Order of two Bloch levels at Γ in an orthorhombic lattice with space group Pnma

A particle in the infinite continuum has H = −∇² + V, with

V = C₁ − C₂ + 0.8 C₃
C₁ = cos x cos z
C₂ = sin x sin y cos z
C₃ = sin 2x sin z

The coordinates are the phases bᵢ·r of the cell's reciprocal basis, so ∇² = ∂x² + 1.5∂y² + 2∂z², with energies in units of ħ²b₁²/2m. Reciprocal vectors G = (h, j, l) have integer entries, and |G|² = h² + 1.5j² + 2l².

At Bloch vector k = (0, 0, 0), sector A is even under (x, y, z) → (−x, y + π, −z) and (x, −y + π, z), and odd under (−x + π, y + π, z + π). Sector B is even under (−x + π, y + π, z + π) and (x, −y + π, z), and odd under (−x, y + π, −z). Bound their lowest levels, E_A and E_B, and Δ = E_B − E_A.

Bounds are rounded outwards (lower ones down, upper ones up). Percentages and bounds on Δ come from the printed numbers.

Term by term V ≥ −(1×1 + 1×1 + 0.8×1) = −2.8, and subdividing the cell proves V ≥ v = −1.63.

Sector A has symmetrized waves of kinetic energy 1, 2, 2.5, …, of which ten are needed.

function | kinetic energy t | mean square
f₁ = cos x | 1 | 1/2
f₂ = cos z | 2 | 1/2
f₃ = sin x sin y | 2.5 | 1/4
f₄ = sin x sin z | 3 | 1/4
f₅ = cos 2x cos z | 6 | 1/4
f₆ = sin 2x sin y cos z | 7.5 | 1/8
f₇ = cos x cos 2z | 9 | 1/4
f₈ = sin x sin y cos 2z | 10.5 | 1/8
f₉ = sin 3x sin z | 11 | 1/4
f₁₀ = sin 2x sin 2z | 12 | 1/4

C₁f₁ = (1/2) f₂ + (1/2) f₅
C₂f₁ = (1/2) f₆
C₃f₁ = (1/2) f₄ + (1/2) f₉
Vf₁ = 0.5 f₂ + 0.4 f₄ + 0.5 f₅ − 0.5 f₆ + 0.4 f₉
C₁f₂ = (1/2) f₁ + (1/2) f₇
C₂f₂ = (1/2) f₃ + (1/2) f₈
C₃f₂ = (1/2) f₁₀
Vf₂ = 0.5 f₁ − 0.5 f₃ + 0.5 f₇ − 0.5 f₈ + 0.4 f₁₀

So f₁ has energy θ = 1, and squared couplings (after normalization) w₂ = 0.5² = 0.25, w₄ = 0.4²/2 = 0.08, w₅ = 0.5²/2 = 0.125, w₆ = 0.5²/4 = 0.0625 and w₉ = 0.4²/2 = 0.08. Orthogonal to f₁ and f₂, H ≥ t + v ≥ 2.5 − 1.63 = 0.87. So E = 0.581 is a lower bound if the Schur complement of H − E on f₁ and f₂ is nonnegative. Each other function lowers that by at most the product of its couplings over t + v − E, which leaves 1/2 × [[a, b], [b, c]], with
a = 0.419 − 0.08/0.789 − 0.125/3.789 − 0.0625/5.289 − 0.08/8.789 ≥ 0.2636
c = 1.419 − 0.125/0.289 − 0.125/6.789 − 0.0625/8.289 − 0.08/9.789 ≥ 0.9523
b = 0.5
As a > 0 and ac ≥ b², E_A ≥ 0.581. From above, f₁ + u f₂ has energy (1 + u + 2 u²)/(1 + u²), and u = −0.41 gives E_A ≤ 0.793.

Sector B starts at t = 1, 2.5, 3, …, of which twelve are needed.

function | t | mean square
g₁ = sin x | 1 | 1/2
g₂ = cos x sin y | 2.5 | 1/4
g₃ = cos x sin z | 3 | 1/4
g₄ = sin y cos z | 3.5 | 1/4
g₅ = sin 2x cos z | 6 | 1/4
g₆ = sin x cos 2y | 7 | 1/4
g₇ = cos 2x sin y cos z | 7.5 | 1/8
g₈ = sin x cos 2z | 9 | 1/4
g₉ = cos x sin y cos 2z | 10.5 | 1/8
g₁₀ = cos 3x sin z | 11 | 1/4
g₁₁ = sin 2x sin y sin 2z | 13.5 | 1/8
g₁₂ = sin x cos 2y cos 2z | 15 | 1/8

C₁g₁ = (1/2) g₅
C₂g₁ = (1/2) g₄ − (1/2) g₇
C₃g₁ = (1/2) g₃ − (1/2) g₁₀
Vg₁ = 0.4 g₃ − 0.5 g₄ + 0.5 g₅ + 0.5 g₇ − 0.4 g₁₀
C₁g₄ = (1/2) g₂ + (1/2) g₉
C₂g₄ = (1/4) g₁ − (1/4) g₆ + (1/4) g₈ − (1/4) g₁₂
C₃g₄ = (1/2) g₁₁
Vg₄ = −0.25 g₁ + 0.5 g₂ + 0.25 g₆ − 0.25 g₈ + 0.5 g₉ + 0.4 g₁₁ + 0.25 g₁₂

Here θ = 1, and w₃ = 0.4²/2 = 0.08, w₄ = 0.5²/2 = 0.125, w₅ = 0.5²/2 = 0.125, w₇ = 0.5²/4 = 0.0625 and w₁₀ = 0.4²/2 = 0.08. Keeping g₁ and g₄, with E = 0.713 below 2.5 − 1.63:
a = 0.287 − 0.08/0.657 − 0.125/3.657 − 0.0625/5.157 − 0.08/8.657 ≥ 0.1096
c = 1.3935 − 0.125/0.157 − 0.03125/4.657 − 0.03125/6.657 − 0.0625/8.157 − 0.04/11.157 − 0.015625/12.657 ≥ 0.5734
b = −0.25
As a > 0 and ac ≥ b², E_B ≥ 0.713. From above, g₁ + u g₄ has energy (1 − 0.5 u + 1.75 u²)/(1 + 0.5 u²), and u = 0.2 gives E_B ≤ 0.951.

So far −0.08 ≤ Δ ≤ 0.37, which leaves the order open. Now let P project on a sector's n functions of least kinetic energy, listed above or not. Ritz's upper bound ignores the rest. Schur's lower bound keeps the couplings to them, but lowers V to −1.63 among them. Aronszajn's lowers W = V + 1.63 ≥ 0 to WP(PWP)⁻¹PW, and also bounds the second level, which Temple's inequality needs.

sector | n | Ritz (upper) | Schur | Aronszajn | Temple | (upper − best lower)/splitting | time
A | 1 | 1.00 | 0.06 | 0.19 | no bound | 524% | 4 ms
A | 3 | 0.79 | 0.63 | 0.65 | 0.30 | 91% | 4 ms
A | 7 | 0.735 | 0.708 | 0.709 | 0.586 | 17% | 4 ms
A | 16 | 0.7150 | 0.7126 | 0.7126 | 0.6958 | 1.6% | 5 ms
A | 36 | 0.712954 | 0.712924 | 0.712924 | 0.712416 | 0.019% | 7 ms
A | 80 | 0.71292624 | 0.71292621 | 0.71292621 | 0.71292568 | 1.9×10⁻⁵% | 15 ms
B | 1 | 1.00 | 0.71 | 0.74 | no bound | 168% | 4 ms
B | 3 | 0.97 | 0.77 | 0.80 | 0.50 | 110% | 4 ms
B | 7 | 0.885 | 0.862 | 0.863 | 0.774 | 14% | 4 ms
B | 17 | 0.86801 | 0.86740 | 0.86741 | 0.86264 | 0.39% | 5 ms
B | 38 | 0.867500 | 0.867467 | 0.867467 | 0.866977 | 0.021% | 8 ms
B | 84 | 0.86746959 | 0.86746957 | 0.86746957 | 0.86746926 | 1.3×10⁻⁵% | 16 ms

Hence 0.15454333 ≤ Δ ≤ 0.15454338, and A is lower. Among all the levels at this k (uncertified), E_A is band 2 and E_B is band 3.

First-order perturbation theory gives Δ = 0, missing the splitting. Second order gives 1 − 0.25/1 − 0.08/2 − 0.125/5 − 0.0625/6.5 − 0.08/10 ≈ 0.667385 for A, which is provably too low, by about 29% of |Δ|. For B it gives 1 − 0.08/2 − 0.125/2.5 − 0.125/5 − 0.0625/6.5 − 0.08/10 ≈ 0.867385, which is provably too low, by about 0.055% of |Δ|.

Against E_B ≈ 0.86747, at n = 7 the Ritz value, 0.88488, is 0.01741 too high and the Schur bound, 0.86289, is 0.00458 too low. The omitted part of the state has mean kinetic energy 9.0 and mean potential 0.001 (uncertified), where the bound assumes −1.63. Giving every omitted function the least of their kinetic energies, 7.5, makes the Schur bound 0.85531, which multiplies its error by 2.7. Using the floor −2.8 instead makes the Schur bound 0.85771, which multiplies its error by 2.1.